Spin conditions in density-matrix bounds: RuH₂, (10e, 8o)

The model geometry, chosen for the quintet, is C2v, with these bond lengths in Å: each Ru–H 1.68. Angle: H1–Ru–H2 141°. H is the Coulomb Hamiltonian of 10 electrons in the 8 natural orbitals of a CASSCF/def2-SVP (core potential on Ru) solution, averaged equally over ⁵B₁ and ³B₁, with 4 inner orbitals (2 a₁, 1 b₁, 1 b₂) kept full. This finite model is defined by its integrals in double precision, and its lower bounds say nothing about the continuum.

Orbitals (C2v labels; main atomic weights):
1 (a₁): σ(Ru–H); H 1s 60%, Ru 4d 25%
2 (b₂): σ(Ru–H); H 1s 68%, Ru 4d 30%
3 (b₁), 4 (a₁), 5 (a₂): Ru 4d
6 (a₁): on Ru; Ru 4d 73%, Ru 5s 21%
7 (b₂): σ*(Ru–H); Ru 4d 69%, H 1s 28%
8 (a₁): σ*(Ru–H); Ru 5s 54%, H 1s 31%

The determinant Φ with occupations |22211110⟩ and unpaired spins up lies at −95.1909 hartree. E is H's lowest quintet eigenvalue, in millihartree (mEh) from there, and −E will be called the correlation energy. How much does each way of imposing the spin tighten the lower bound, and can the bounds order the quintet and the triplet of this H?

Energy bounds are rounded outwards (lower ones down, upper ones up). The gaps and percentages that follow come from the printed numbers.

⟨H⟩ is linear in the one- and two-electron density matrices (the moments), so its minimum under conditions that every state obeys is a lower bound, here certified in interval arithmetic. The minimizing moments are called the optimum. With annihilators a, occupations n = a†a and their total N, ⟨B†B⟩ ≥ 0 for any linear combination B of monomials aa (D), a†a† (Q) or a†a (G). For aaa (T1) or a†aa (T2), the three-electron terms cancel in ⟨B†B + BB†⟩ ≥ 0. T2′ is ⟨B†B + CC†⟩ ≥ 0, where C is of type a†aa and B adds single annihilators to it.

Full CI (110 ⁵B₁ functions) gives a state Ψ with the leading weights |22211110⟩ 0.967, |11211121⟩ 0.0062, |12211111⟩ 0.0058, |21211120⟩ 0.0040, |20211112⟩ 0.0038, |21112210⟩ 0.0033 and occupations 1.978, 1.974, 1.996, 1.000, 1.004, 1.005, 1.011, 0.032. Another quintet lies only about 0.85 mEh higher, so an optimum may resemble a mixture of states more than Ψ. Ψ proves E ≤ −22.997 and is numerically exact, so a lower bound's gap to that is its own slack. The lowest singlet (¹A₁, led by |22222000⟩ 0.734, |22022200⟩ 0.139) is at most 40.1, the lowest triplet (³B₁, led by |22122100⟩ 0.891, |21122110⟩ 0.029) is at most −0.107 and the lowest septet (⁷A₁, led by |22111111⟩ 0.755, |21111121⟩ 0.197) is at most 297.3.

With only ⟨X(N − 10)⟩ = 0, for X = 1 or a†a, every spin is admitted. ⟨X(S_z − 2)⟩ = 0 admits every S ≥ 2. ⟨S²⟩ = 6 on spin-averaged moments admits mixtures, such as 3/5 triplet and 2/5 septet (3/5×2 + 2/5×12 = 6). Those trial states give 3/5×(−0.107) + 2/5×297.3 ≈ 118.9, which is above E, so this mixture does no harm. One can also fix ⟨S²⟩ together with any S_z of the quintet. In the top component, S_z = 2, which is Ψ's and has 7 ↑ and 3 ↓ electrons, ⟨S₋S₊⟩ = 6 − 2×3 = 0, so ⟨XS₊⟩ = 0 as well.

Lower bounds on E, with gaps over the correlation energy (– was not run):
imposed | moments | DQG | DQG+T1 | DQG+T1+T2′ | seconds | ⟨S²⟩ at DQG
no spin | 337 | −50.8 (121%) | −44.0 (91%) | −28.08 (22%) | 0.2/0.4/1.9 | 5.32
S², averaged | 337 | −46.4 (102%) | −40.44 (76%) | −27.93 (21%) | 0.1/0.2/1.4 | 6.00
S_z = 2 alone | 840 | −24.703 (7.4%) | −23.473 (2.1%) | – | 0.6/1.0 | 6.00
S², S_z = 0 | 840 | −46.3 (101%) | −40.26 (75%) | – | 0.6/0.9 | 6.00
S², S_z = 1 | 840 | −43.2 (88%) | −34.24 (49%) | – | 0.5/0.8 | 6.00
S², S_z = 2, S₊ | 840 | −24.662 (7.2%) | −23.452 (2.0%) | −23.006 (0.039%) | 0.6/1.0/7.8 | 6.00

The top component closes 93% of the averaged DQG gap. In a true quintet, the projection theorem gives that component's n↑, n↓ = n/2 ± 1/3 ⟨s·S⟩ for an orbital with occupation n and spin s. At the DQG optima (uncertified):
orbital | n↑, n↓ in Ψ | top component | averaged n | averaged ⟨s·S⟩ | implied n↑, n↓
1 | 0.991, 0.987 | 0.990, 0.984 | 1.959 | 0.003 | 0.981, 0.979
2 | 0.993, 0.981 | 0.992, 0.978 | 1.954 | 0.033 | 0.988, 0.966
3 | 1.000, 0.996 | 1.000, 0.868 | 1.323 | 1.024 | 1.003, 0.320
4 | 0.999, 0.002 | 0.999, 0.076 | 1.205 | 1.198 | 1.002, 0.203
5 | 0.999, 0.004 | 0.999, 0.025 | 1.285 | 1.076 | 1.001, 0.284
6 | 0.997, 0.008 | 0.996, 0.042 | 1.148 | 1.261 | 0.994, 0.154
7 | 0.998, 0.013 | 0.998, 0.017 | 1.072 | 1.393 | 1.000, 0.072
8 | 0.023, 0.009 | 0.026, 0.010 | 0.053 | 0.013 | 0.031, 0.022
No quintet has n₃↑ = 1.003 or n₄↑ = 1.002.

Even in the top component, the DQG optimum violates T1, for example on orbitals 1, 2 [σ(Ru–H)] and 7, 8 [σ*(Ru–H)]. Take B₁ = a₈↓a₈↑a₇↓ and B₂ = a₈↓a₂↑a₁↓ (braces are anticommutators).
rounded mean of | Ψ | DQG
{B₁†, B₁} = n₇↓n₈↑n₈↓ + (1−n₇↓)(1−n₈↑)(1−n₈↓) = 1 − n₇↓ − n₈↑ − n₈↓ + n₇↓n₈↑ + n₇↓n₈↓ + n₈↑n₈↓ | 0.9709 | 0.9685
{B₂†, B₂} = n₁↓n₂↑n₈↓ + (1−n₁↓)(1−n₂↑)(1−n₈↓) | 0.0042 | 0.0010
{B₁†, B₂} = [n₈↓ + (1−n₈↓)]a†₇↓a†₈↑a₂↑a₁↓ = a†₇↓a†₈↑a₂↑a₁↓ | 0.0530 | 0.0559
In the last column the cross term's size exceeds the Cauchy–Schwarz limit √(0.9685×0.0010) = 0.0311. For B = B₁ − 12B₂, ⟨B†B + BB†⟩ = 0.9685 + 144×0.0010 − 24×0.0559 = −0.2291, against 0.3037 in Ψ. Alone, this 2×2 block gives E ≥ −24.591, closing 4.3% of the gap.

There too, the DQG optimum violates T2, for example on orbitals 1, 2 [σ(Ru–H)], 3, 5 [Ru 4d], 6 [on Ru] and 8 [σ*(Ru–H)]. Take B₁ = a†₅↓a₂↓a₁↑, B₂ = a†₃↓a₈↑a₆↓, B₃ = a†₁↓a₈↑a₃↓ and B₄ = a†₅↓a₈↑a₂↓, with {B₁†, B₂} = {B₁†, B₃} = {B₂†, B₃} = 0.
rounded mean of | Ψ | DQG
{B₁†, B₁} = n₁↑n₂↓(1−n₅↓) + (1−n₁↑)(1−n₂↓)n₅↓ = n₅↓ + n₁↑n₂↓ − n₁↑n₅↓ − n₂↓n₅↓ | 0.9749 | 0.9634
{B₂†, B₂} = (1−n₃↓)n₆↓n₈↑ + n₃↓(1−n₆↓)(1−n₈↑) | 0.9719 | 0.8645
{B₃†, B₃} = (1−n₁↓)n₃↓n₈↑ + n₁↓(1−n₃↓)(1−n₈↑) | 0.0130 | 0.1206
{B₄†, B₄} = n₂↓(1−n₅↓)n₈↑ + (1−n₂↓)n₅↓(1−n₈↑) | 0.0154 | 0.0111
{B₁†, B₄} = −[n₂↓(1−n₅↓) − (1−n₂↓)n₅↓]a†₁↑a₈↑ = −(n₂↓ − n₅↓)a†₁↑a₈↑ | −0.0468 | −0.0497
{B₂†, B₄} = [n₈↑ + (1−n₈↑)]a†₅↓a†₆↓a₃↓a₂↓ = a†₅↓a†₆↓a₃↓a₂↓ | −0.0565 | −0.0869
{B₃†, B₄} = [n₈↑ + (1−n₈↑)]a†₃↓a†₅↓a₂↓a₁↓ = a†₃↓a†₅↓a₂↓a₁↓ | 0.0000 | −0.0129
For B = B₁ + 2B₂ + 2B₃ + 17B₄, the last column gives ⟨B†B + BB†⟩ = 0.9634 + 4×0.8645 + 4×0.1206 + 289×0.0111 − 34×0.0497 − 68×0.0869 − 68×0.0129 = −0.3645, against 3.9319 in Ψ. Alone, this 4×4 block gives E ≥ −24.660, closing 0.1% of the gap.

With averaged moments, the DQG optimum violates T1, for example on orbitals 2 [σ(Ru–H)], 4 [Ru 4d] and 8 [σ*(Ru–H)]. Take B₁ = a₈↑a₄↑a₂↓ and B₂ = a₈↑a₄↓a₂↑.
rounded mean of | averaged Ψ | DQG
{B₁†, B₁} = n₂↓n₄↑n₈↑ + (1−n₂↓)(1−n₄↑)(1−n₈↑) = 1 − n₂↓ − n₄↑ − n₈↑ + n₂↓n₄↑ + n₂↓n₈↑ + n₄↑n₈↑ | 0.007 | 0.000
{B₂†, B₂} = n₂↑n₄↓n₈↑ + (1−n₂↑)(1−n₄↓)(1−n₈↑) | 0.006 | −0.001
{B₁†, B₂} = [n₈↑ + (1−n₈↑)]a†₂↓a†₄↑a₄↓a₂↑ = a†₂↓a†₄↑a₄↓a₂↑ | 0.002 | 0.005
The last column's −0.001 for B₂ is already impossible, and the cross term makes it worse. For B = B₁ − B₂, ⟨B†B + BB†⟩ = 0.000 − 0.001 − 2×0.005 = −0.011, against 0.009 in the averaged Ψ.

The triplet is bounded with averaged moments and ⟨S²⟩ = 2. With the top component's bounds and the two trial energies, that encloses its height above the quintet.
conditions | triplet ≥ | at least | at most
DQG | −32.9 | −32.9 − (−22.997) = −9.903 | −0.107 − (−24.662) = 24.555
DQG+T1 | −25.8 | −25.8 − (−22.997) = −2.803 | −0.107 − (−23.452) = 23.345
DQG+T1+T2′ | −4.07 | −4.07 − (−22.997) = 18.927 | −0.107 − (−23.006) = 22.899
DQG+T1+T2′ proves that the quintet is the lower of the two in these orbitals, and the last rung pins the splitting to a width of 3.972, or 17% of the trial energies' difference.